Model of an ion on sidebands of two modes: lowest level of a sector

A doublet (σz = ±1, σ₊ = σ₋† = |↑⟩⟨↓|) couples to untruncated oscillators a and b. In units of a's quantum,
H = a†a + 1.25b†b + 0.25σz + 0.2(a²σ₊ + a†²σ₋) + 0.8(b†σ₊ + bσ₋).
Enclose the lowest energy E among the states that H connects to |0,0,↓⟩ (no quanta in a, none in b).

Bounds are rounded outwards (lower ones down, upper ones up). Gaps, misses and percentage errors come from the printed numbers.

a²σ₊ annihilates |0,0,↓⟩, and b†σ₊ and a†²σ₋ alternately generate |0,0,↓⟩, |0,1,↑⟩, |2,1,↓⟩, |2,2,↑⟩, |4,2,↓⟩, …. In this chain d(n) = ⟨n|H|n⟩ and β(n) = ⟨n−1|H|n⟩², counting sites from 0.
|2j,j,↓⟩: d(2j) = 2j + 1.25j − 0.25 = 3.25j − 0.25, β(2j) = 0.04(2j)(2j−1).
|2j,j+1,↑⟩: d(2j+1) = 2j + 1.25(j+1) + 0.25 = 3.25j + 1.5, β(2j+1) = 0.64(j+1).
Thus d = −0.25, 1.5, 3, 4.75, 6.25, 8, 9.5, 11.25, … and β = 0, 0.64, 0.08, 1.28, 0.48, 1.92, 1.2, 2.56, ….

For any weight q > 0, a link can lower the energy by at most qψ(n)² + (β/q)ψ(n−1)², by a completed square. So H ≥ diag R, with R(n) = d(n) − q(n) − β(n+1)/q(n+1) and q(0) = 0. The weights q(2j) = 2j and q(2j+1) = 2(j+1) give
R(2j) = 3.25j − 0.25 − 2j − 0.32 = 1.25j − 0.57,
R(2j+1) = 3.25j + 1.5 − 2(j+1) − 0.04(2j+1) = 1.17j − 0.54.
So R = −0.57, −0.54, 0.68, 0.63, 1.93, … and E ≥ R(0) = −0.57.

Now keep sites 0 to 3 exact. For the tail, q(2j) = 1.6(2j) and q(2j+1) = 2.5(j+1) give
R(2j) = 3.25j − 0.25 − 1.6(2j) − 0.256 = 0.05j − 0.506,
R(2j+1) = 3.25j + 1.5 − 2.5(j+1) − 0.025(2j+1) = 0.7j − 1.025.
Beyond site 3, R(n) ≥ R(4) = −0.406 ≥ x = −0.565, so there the pivots of H − x, eliminated inwards by p(n) = d(n) − x − β(n+1)/p(n+1), are at least q(n). From q(4) = 6.4, rounding down:
p(3): 5.315 − 0.48/6.4 → 5.24
p(2): 3.565 − 1.28/5.24 → 3.32
p(1): 2.065 − 0.08/3.32 → 2.04
p(0): 0.315 − 0.64/2.04 → 0.001
All are positive, so E ≥ −0.565. The state ψ = (20, −8, 1) has Σψ² = 465 and Σdψ² = −100 + 96 + 3 = −1, and the links subtract 2(160√0.64 + 8√0.08) ≥ 260.52, so ⟨H⟩ ≤ (−1 − 260.52)/465 ≤ −0.562.

The coupling lowers the level by S = d(0) − E ≈ 0.314. Each row is a separate certificate, whose pivots keep more digits than the worked ones.
last site kept | lower (pivots) | upper (chain cut there) | gap/S | time
1 | −0.5639 | −0.5605 | 0.011 | 3 ms
2 | −0.56379 | −0.56355 | 7.6e-4 | 2 ms
3 | −0.5637755 | −0.5637721 | 1.1e-5 | 3 ms
4 | −0.56377540 | −0.56377526 | 4.5e-7 | 3 ms
5 | −0.5637753762 | −0.5637753744 | 5.7e-9 | 3 ms

The bound −0.57 misses by 2.0% of S, of which 84% is ⟨R⟩ − R(0) and 16% the dropped squares. Uncertified, ⟨a†a⟩ ≈ 0.00203, ⟨b†b⟩ ≈ 0.134 and ⟨σz⟩ ≈ −0.734.

Second-order perturbation theory about site 0 gives −0.25 − 0.64/1.75 ≈ −0.6157, which is too low by 17% of S. Fourth order adds (0.64/1.75²)(0.64/1.75 − 0.08/3.25) ≈ 0.0713, and the sum, −0.5444, is too high by 6.2% of S.

With the couplings scaled by λ, new round weights, and the miss and S taken from each row's upper bound:
λ | bound from the least R | E | its miss/S
0.25 | −0.27500 | [−0.27259, −0.27258] | 11%
0.5 | −0.3500 | [−0.3374, −0.3373] | 15%
1.5 | −0.9563 | [−0.8714, −0.8713] | 14%
2 | −1.2740 | [−1.2242, −1.2241] | 5.1%
3 | −2.554 | [−2.008, −2.007] | 31%